Ising model on the square-kagome lattice, with J₁, J₂, J₃, W and h

The infinite square-kagome lattice has sites (−1,−1), (1,−1), (−1,1), (1,1) of type A and (3,0), (0,3) of type B, repeated with periods (6,0) and (0,6), with metric R² = x² + y². Each site has a spin σ = ±1, and H = Σ J σᵢσⱼ + Σ W σᵢσⱼσₖ − Σ h σᵢ, counting each pair once, with couplings labelled by symmetry class. W acts on every image of the triangle (1,−1), (3,0), (1,1) (2/3 per site).

class | R² | example | pairs per site
1 | 4 | (−1,1) to (1,1), A–A | 2/3
2 | 5 | (1,1) to (3,0), A–B | 4/3
3 | 8 | (−1,−1) to (1,1), A–A | 1/3

Bound the ground-state energy per site, E₀, for (J₁, J₂, J₃, W, h) = (8, −3, 8, 3, 2), (−4, −1, 1, 1, 1) and (4, 4, 4, −1, 8).

With spatial averages M = ⟨σ⟩, C = ⟨σᵢσⱼ⟩ and T = ⟨σᵢσⱼσₖ⟩, the energy per site is E = (2/3)J₁C₁ + (4/3)J₂C₂ + (1/3)J₃C₃ + (2/3)WT − (2/3)hM_A − (1/3)hM_B. An inequality that holds in every state of a small cluster can be averaged over all the cluster's symmetry images. That makes it a linear constraint on these moments in any configuration, periodic or not. Below, a, b, c, … are the values on a cluster's sites, in order, and brackets give the classes of their pairs. Each step adds a constraint that the last optimum violates, and minimizes E again. The steps were picked from a wider search, with the final certificate known.

For (8, −3, 8, 3, 2), E = −(4/3)M_A − (2/3)M_B + (16/3)C₁ − 4C₂ + (8/3)C₃ + 2T. Term by term, E ≥ −16 at the moments (M_A, M_B, C₁, C₂, C₃, T) = (1, 1, −1, 1, −1, −1).
On the pair a (−1,−1), b (1,1) [types AA; in class 3], L₁ = ⟨(1−a)(1−b)⟩ = 1 − 2M_A + C₃ ≥ 0. It was −2 at the last optimum; now linear programming gives E ≥ −44/3 at (0, 1, −1, 1, −1, −1).
On (3,0), (1,1) [types BA; in class 2], L₂ = ⟨(1−a)(1+b)⟩ = 1 + M_A − M_B − C₂ ≥ 0. It was −1; now E ≥ −14 at (0, 0, −1, 1, −1, −1).
On the right triangle a (1,−1), b (−1,1), c (1,1) [types AAA; ac, bc in class 1; ab in 3], ⟨(a+b+c)²⟩ = 3 + 4C₁ + 2C₃ ≥ 1, as the sum is odd, so L₃ = 1 + 2C₁ + C₃ ≥ 0. It was −2; now E ≥ −32/3 at (1, 1, −1, 1, 1, −1).
On (−1,1), (1,1) [types AA; in class 1], L₄ = ⟨(1−a)(1−b)⟩ = 1 − 2M_A + C₁ ≥ 0. It was −2; now E ≥ −28/3 at (1/3, 1/3, −1/3, 1, −1/3, −1).
On (1,−1), (3,0), (1,1) [types ABA; ac in 1; ab, bc in 2], (a−b+c)² ≥ 1 gives L₅ = 1 + C₁ − 2C₂ ≥ 0. It was −4/3; now E ≥ −64/9 at (1/3, 1, −1/3, 1/3, −1/3, −1).
On (1,−1), (3,0), (1,1) [types ABA; ac in 1; ab, bc in 2; abc in T], L₆ = ⟨(1−a)(1+b)(1−c)⟩ = 1 − 2M_A + M_B + C₁ − 2C₂ + T ≥ 0. It was −2/3; now E ≥ −58/9 at (0, 2/3, 0, 1/3, −1, −1).
On (1,−1), (3,0), (1,1) [types ABA; ac in class 1; abc in T], ⟨(1−a)(1−b)(1+c) + (1+a)(1−b)(1−c)⟩ = 2 − 2M_B − 2C₁ + 2T, so L₇ = 1 − M_B − C₁ + T ≥ 0. It was −2/3; now E ≥ −6 at (0, 1/2, 0, 1/2, −1, −1/2).
The certificate is E + 6 = (7/3)L₃ + (4/3)L₅ + (2/3)L₆ + (4/3)L₇ + (1/3)(1 + C₃), in which no term is negative. From above, a search of periodic cells suggests σ = −1 only at (−1,1), (1,1), (0,3), (−1,5), (1,5), with periods (6,6), (6,−6) (12-site cell). Per cell 4 of 8, 4 of 16 and 4 of 4 pairs are antiparallel, which matches the optimum, so E₀ = −6.
Relative to the ordering energy (a uniformly random configuration’s energy minus this one’s), 6, the gap went 167%, 144%, 133%, 78%, 56%, 19%, 7.4%, 0, and dropping one constraint reopens it to 78% (L₃), 11% (L₆) or 7.4% (L₇). Dropping just L₅ costs nothing. The simpler choice of σ = −1 only where x − y ≡ 1, 2 mod 3 (6-site cell) has moments (0, 1, −1, 0, 1, −1), so the certificate's nonzero term is 1 + C₃ = 2, and it lies (1/3)·2 = 2/3 above the lower bound.

For (−4, −1, 1, 1, 1), E = −(2/3)M_A − (1/3)M_B − (8/3)C₁ − (4/3)C₂ + (1/3)C₃ + (2/3)T. With L₁ to L₇, E ≥ −13/3 at (0, 0, 1, 1, −1, 0).
On the sites of L₃, (a+b−c)² ≥ 1 gives L₈ = 1 − 2C₁ + C₃ ≥ 0. It was −2; now E ≥ −4 at (1, 1, 1, 1, 1, 1).
The certificate is E + 4 = (1/6)L₁ + (1/6)L₆ + (1/2)L₇ + (1/6)L₈ + 2(1 − C₁) + (1 − C₂). Take σ = +1 everywhere. Per cell 0 of 4, 0 of 8 and 0 of 2 pairs are antiparallel, which matches the optimum, so E₀ = −4.
Relative to the ordering energy, 4, the gap went 8.3%, 0, and dropping one constraint reopens it to 17% (L₆), 8.3% (L₇) or 8.3% (L₈). Dropping just L₁ costs nothing. For general couplings the multipliers are (3h − 2W)/6 on L₁, (2W − h)/6 on L₆, (2W + h)/6 on L₇, (2J₃ + 2W − 3h)/6 on L₈, (2h − 2J₁ − 2J₃ − 2W)/3 on (1 − C₁) and (h − 4J₂ − 2W)/3 on (1 − C₂). Varying J₂ alone, the proof holds for J₂ ≤ −1/4. Above −1/4 the structure is beaten by σ = +1 on type A and σ = −1 on type B, with moments (1, −1, 1, −1, 1, −1).

For (4, 4, 4, −1, 8), E = −(16/3)M_A − (8/3)M_B + (8/3)C₁ + (16/3)C₂ + (4/3)C₃ − (2/3)T. With L₁ to L₈, E ≥ −106/9 at (1/3, 1, −1/3, −1, −1/3, 1).
On the sites of L₂, L₉ = ⟨(1−a)(1−b)⟩ = 1 − M_A − M_B + C₂ ≥ 0. It was −4/3; now E ≥ −74/9 at (1/3, −1/3, −1/3, −1, −1/3, 1).
On the sites of L₅, (a+b+c)² ≥ 1 gives L₁₀ = 1 + C₁ + 2C₂ ≥ 0. It was −4/3; now E ≥ −58/9 at (1/3, 1/3, −1/3, −1/3, −1/3, 1).
On the sites of L₆, L₁₁ = ⟨(1−a)(1−b)(1−c)⟩ = 1 − 2M_A − M_B + C₁ + 2C₂ − T ≥ 0. It was −2; now E ≥ −46/9 at (1/3, 1/3, −1/3, −1/3, −1/3, −1).
On the square a (−1,−1), b (1,−1), c (−1,1), d (1,1) [types AAAA; ab, ac, bd, cd in 1; ad, bc in 3], ⟨(a+b+c+d−1)²⟩ = 5 − 8M_A + 8C₁ + 4C₃ ≥ 1, so L₁₂ = 1 − 2M_A + 2C₁ + C₃ ≥ 0. It was −2/3; now E ≥ −5 at (0, 1/2, 0, −1/2, −1, −1/2).
The certificate is E + 5 = (1/2)L₁ + L₇ + L₁₀ + (5/3)L₁₁ + (1/2)L₁₂ + (1/3)(1 + C₃). Take σ = −1 only at (1,−1), (−3,0), (1,1), (5,1), (−1,5), with periods (6,6), (6,−6) (12-site cell). Per cell 4 of 8, 12 of 16 and 4 of 4 pairs are antiparallel, which matches the optimum, so E₀ = −5.
Relative to the ordering energy, 5, the gap went 136%, 64%, 29%, 2.2%, 0, and dropping one constraint reopens it to 2.2% (L₁), 20% (L₁₀), 20% (L₁₁) or 2.2% (L₁₂). Dropping just L₇ costs nothing. As C₁ = −(1/2)L₁ + (1/2)L₁₂, any configuration within ε of E₀ has −ε ≤ C₁ ≤ ε.

The searches whose results were kept took 0.3 s.